Quantum free energy of a crystal with the fluorite structure at T = 1/4

An infinite crystal has lattice vectors (0, 2, 2), (2, 0, 2) and (2, 2, 0), with A of mass 1 at (0, 0, 0) and B of mass 2 at (1, 1, 1), (3, 3, 3). Each pair along a unit vector n has energy ½κ(n·(u − u′))² in its displacements, with κ = 1 at distance √3 and κ = 1 at distance 2. With ħ and Boltzmann's constant 1, bound W, the excess of the quantum over the classical free energy per mode.

Bounds are rounded outwards (lower ones down, upper ones up), and the gaps between them come from the printed numbers.

W is the mean of g = T ln(sinh y/y), y = 2√x, over the eigenvalues x = ω² of D, the matrix of force constants with each row divided by the mass of its site. As a sum of T ln(1 + x/ν²) over Matsubara frequencies ν, g(x) has derivatives of alternating sign. Since (a − b)² ≤ 2a² + 2b² for each spring, x is at most twice the highest ω² of one atom with the rest clamped, so x ≤ 16/3.

Site A has eight springs of 1 to mass 2, so its own block of D has eigenvalues 8/3, 8/3, 8/3 and it adds to tr D² 3×(8/3)² + 8×1/2 = 76/3.
Each of the two sites B has six springs of 1 to mass 2 and four springs of 1 to mass 1, so its own block of D has eigenvalues 5/3, 5/3, 5/3 and it adds to tr D² 3×(5/3)² + 6×1/4 + 4×1/2 = 71/6.

For k = 0, 1, …, the moments mₖ = ⟨xᵏ⟩ begin 1, 2, 49/9, 461/27, 55699/972, 580957/2916, 12366299/17496, 14811463/5832. The means of (16/3 − x)xᵏ begin 10/3, 47/9, 323/27, 32813/972, 103409/972, 2074775/5832.

A Gauss, Radau or Lobatto rule replaces the spectrum by a few weighted nodes with the same moments up to order K, fixing none, one or both ends of x's range as nodes. The others are the roots of a polynomial that is orthogonal under the weight which vanishes at those ends. The rule integrates a Hermite interpolant of g, whose remainder has one sign, so rules with a node at 0 give lower bounds and the others upper bounds.
K = 1: Lobatto gives (5/8) g(0) + (3/8) g(16/3), so W ≥ 0.224.
   Gauss gives g(2), so W ≤ 0.274.
K = 2: Radau gives (13/49) g(0) + (36/49) g(49/18), so W ≥ 0.2592.
   Radau gives (100/113) g(47/30) + (13/113) g(16/3) ≈ 0.1960 + 0.0689, so W ≤ 0.2649.
K = 3: Lobatto gives 0.19756 g(0) + 0.74926 g(323/141) + (365/6864) g(16/3) ≈ 0 + 0.2293 + 0.0318, so W ≥ 0.2611.
   Gauss, from the roots of 117x² − 501x + 365, gives 0.5583 g(0.9309) + 0.4417 g(3.351) ≈ 0.0779 + 0.1844, so W ≤ 0.2623.
K = 4: Radau, from the roots of 39420x² − 189378x + 178999, gives 0.08303 g(0) + 0.54986 g(1.2934) + 0.36711 g(3.5107) ≈ 0 + 0.10296 + 0.15901, so W ≥ 0.26197.
   Radau, from the roots of 110268x² − 437874x + 290263, gives 0.5068 g(0.8410) + 0.4796 g(3.130) + 0.01362 g(16/3) ≈ 0.06443 + 0.18953 + 0.00816, so W ≤ 0.26212.
K = 5: Lobatto, from the roots of x² − 4.572945x + 4.011269, gives 0.06791 g(0) + 0.5295946 g(1.183437) + 0.3978544 g(3.389508) + 0.0046364 g(16/3) ≈ 0 + 0.0916516 + 0.1675815 + 0.0027765, so W ≥ 0.262009.
   Gauss, from the roots of 1605204x³ − 9715968x² + 15871847x − 6253018, gives 0.312795 g(0.580419) + 0.37874 g(1.8557) + 0.308466 g(3.61667) ≈ 0.0282115 + 0.0970281 + 0.1368001, so W ≤ 0.262040.

Gaps are relative to the last row's midpoint, W ≈ 0.262.
K | W ≥ | W ≤ | gap/W
6 | 0.2620310 | 0.2620358 | 0.0018%
7 | 0.2620325 | 0.2620337 | 0.00046%
8 | 0.26203325 | 0.26203348 | 8.8×10⁻⁵%
These rules and 12 exact moments took 1 s. The Wigner–Kirkwood series begins 1/3 − 49/405 + 7376/76545 − 15914/164025 ≈ 0.2117. At K = 8, knowing only x ≤ 32/3 gives W ≤ 0.26203356, and having no ceiling W ≤ 0.26203366, which multiply the gap by 1.3 and 1.8.

The derivatives of √x alternate too, so the K = 8 rules put the zero-point energy per mode at 0.6677 ≤ ⟨ω⟩/2 ≤ 0.6698.